Torsional levels of (difluoromethyl)benzene

Let φ be the H–C–C–C dihedral angle of (difluoromethyl)benzene (SMILES FC(F)c1ccccc1). In cm⁻¹, on 2π-periodic functions,

H = −F d²/dφ² + V, F = 0.504, V = 80 − 55 cos 2φ − 36 cos 4φ + 10 cos 6φ + cos 8φ.

V was fitted to MP2/def2-TZVP energies along a relaxed scan (rms error under 0.5 cm⁻¹ before rounding), and F to the inverse reduced moment of inertia; the rounded numbers define H. Let E₀ < E₁ < … be the levels whose states are even in φ and have period π. Bound the ground level E₀ and the spacings above it, and find what they prove about the shape of (difluoromethyl)benzene. All claims are about this model, not about experiment.

Bounds, including derived ones, the tabulated min U and any figure marked "at least" or "at most", are rounded outwards (lower ones down, upper ones up). Percentages come from the printed numbers.

Between 0° and 90°, V peaks at 57° (135.9). The well at 0° has V = 0.000 and V″ = 372.000, so its harmonic quantum is √(2·0.504·372.000) = 19.364 and its harmonic ground level 9.682. The well at 90° has V = 90.000 and V″ = 652.000, so its harmonic quantum is √(2·0.504·652.000) = 25.636 and its harmonic ground level 102.818.

For any S(φ), Barta's inequality with exp S gives E₀ ≥ min U, where U = V − 0.504(S″ + S′²). A cosine series S makes U a polynomial in cos 2φ, whose minimum is checked by Sturm's theorem.

S = 4.9 cos 2φ gives U ≈ 55.798 − 45.122 cos 2φ − 11.798 cos 4φ + 10.000 cos 6φ + 1.000 cos 8φ, with the minima 9.525 at 9° and 80 at 90°.

S = 7.443 cos 2φ − 0.615 cos 4φ gives a U with the minima 9.9980 at 8° and 10.0172 at 48°.

S = 6.95317 cos 2φ − 0.347252 cos 4φ − 0.063278 cos 6φ gives a U with the minima 10.06847 at 6° and 10.06851 at 20°.

cosines in S | best min U found | distance to the upper bound 10.070126, relative to the zero-point energy 10.1 | time
1 | 9.52 | 5.4% | 80 ms
2 | 9.998 | 0.71% | 100 ms
3 | 10.0684 | 0.017% | 200 ms
4 | 10.06998 | 0.0014% | 200 ms

Excited levels need another argument. Keep cos mφ for even m ≤ M. Within the omitted waves H ≥ 0.504m², and only the first 4 of them couple back, so a finite matrix bounds every level from below. That floor passes E₃ only from m ≈ √(101.9/0.504) = 14.2. The upper ends are Ritz values, and the results after this table use M = 32. Rows that would repeat the one above are left out.

M | E₀ | E₃ | time
12 | [10.0670, 10.0731] | [101.79, 101.97] | 8 ms
16 | [10.070122, 10.070135] | [101.8904, 101.8928] | 6 ms
20 | [10.070125, 10.070126] | [101.891882, 101.891896] | 10 ms
24 | [10.070125, 10.070126] | [101.891887, 101.891888] | 9 ms

In this table Barta's bound with 4 cosines is passed at M = 16. The lowest harmonic level, 9.682, is too low by at least 0.38.

With E₁ in [51.8483, 51.8484], the spacing E₁ − E₀ is 41.778 to 41.779. The same truncation works in the other sectors, where the bounds are subtracted before rounding. Among sin mφ with even m, the lowest level is 20.621 to 20.622 above E₀. Among cos mφ with odd m, the lowest level is at most 6×10⁻¹¹ above E₀. Among sin mφ with odd m, the lowest level is 20.621 to 20.622 above E₀. E₀ is about 125.8 below the lowest peak, at 57°.

Which levels belong to the well at 90°? A Ritz vector's residual, over the certified distance to the neighbouring levels, bounds the error in any probability (Davis–Kahan), here by 3×10⁻⁵. The weights from 57° to 90°, with its symmetric images, are:

level | energy | weight
E₀ | [10.070125, 10.070126] | ≤ 0.001
E₁ | [51.8483, 51.8484] | ≤ 0.001
E₂ | [93.0484, 93.0485] | ≤ 0.001
E₃ | [101.891887, 101.891888] | ≥ 0.999

So E₃ is the first of these levels to lie mostly in that range, and it is below the well's rim, 135.9. That conformer of (difluoromethyl)benzene is 91.821 to 91.822 cm⁻¹ above the ground level. Against the well at 0°, the minima alone would say 90.00, and the harmonic levels 93.14.

Gaps and ratios use the printed bounds unless stated. Intermediate decimals and uncertified values are each rounded from full precision.